A Delsarte–Yudin test of 2 mutually unbiased bases in dimension 4 as a ground state of 1/r on ℂP³

N = 8 pure states of a system with 4 levels act as classical particles. Unit vectors x and y have the distance r = √(1 − |⟨x,y⟩|²). The energy E sums 1/r over all 28 pairs, and E₀ is its minimum. The candidate is 2 of the 5 mutually unbiased bases that are known to exist here.

Bounds are rounded outwards (lower ones down, upper ones up). Unlike other decimals, differences from a bound (also as percentages) use its printed value.

A vector is orthogonal to the 3 others of its basis, and has squared overlap 1/4 with the 4 in other bases.

With t = |⟨x,y⟩|², a pair has f(t) = 1/(1 − t)^(1/2). The zonal polynomials of ℂP³ are P₁ = (4t − 1)/3, P₂ = (15t² − 10t + 1)/6, P₃ = (56t³ − 63t² + 18t − 1)/10, … Decimals are calculated from unrounded values, and then rounded.
t | partners n | f | P₁ | P₂ | P₃
0 | 3 | 1 | −1/3 | 1/6 | −1/10
1/4 | 4 | 1.1547005 | 0 | −3/32 | 7/160
So E/N = ½ Σ n f = 3.809401. The candidate's structure factors S_k = 1 + Σ n P_k are S₁ = 0, S₂ = 9/8, S₃ = 7/8, so it's a 1-design. Any configuration's S_k are sums of squares, and for h = Σ c_k P_k,
2E/N = 8c₀ − h(1) + Σ n (f − h) + Σ_(k≥1) c_k S_k.
A bound needs h ≤ f and c₁, c₂, … ≥ 0.

Interpolating f at its own 0, 1/4, 1/4 gives Newton coefficients 1, 0.61880215, 0.60399282, and h = 1.1773503 + 0.65284937 P₁ + 0.24159713 P₂. It proves E₀/N ≥ 3.6735, and misses the candidate by (c₂S₂)/2 ≈ 0.136.

With S₁ = 0 the 7 partners have the mean t = 1/7, so Jensen's inequality suggests a tangent there. At t = 1/7, f = 1.0801234 and f′ = 0.63007201, so the tangent is h = 1.1476312 + 0.47255401 P₁. The slack f − h = (t − 1/7)² f⁽²⁾(ξ)/2 is nonnegative, like every derivative of f. Hence E₀/N ≥ (8c₀ − h(1))/2 ≈ (8 × 1.1476312 − 1.6201852)/2, and
3.7804 ≤ E₀/N ≤ 3.8095.

These bounds differ by 0.0291, which is 7.4% of the 0.391 saved over random positions. Of the slack, 51.2% comes from t = 0 and 48.8% from t = 1/4. The candidate is not a ground state: numerical descent reaches a verified E/N ≤ 3.7805, which is below the candidate's E/N by 0.0289, or 99% of the gap. So 3.7804 ≤ E₀/N ≤ 3.7805.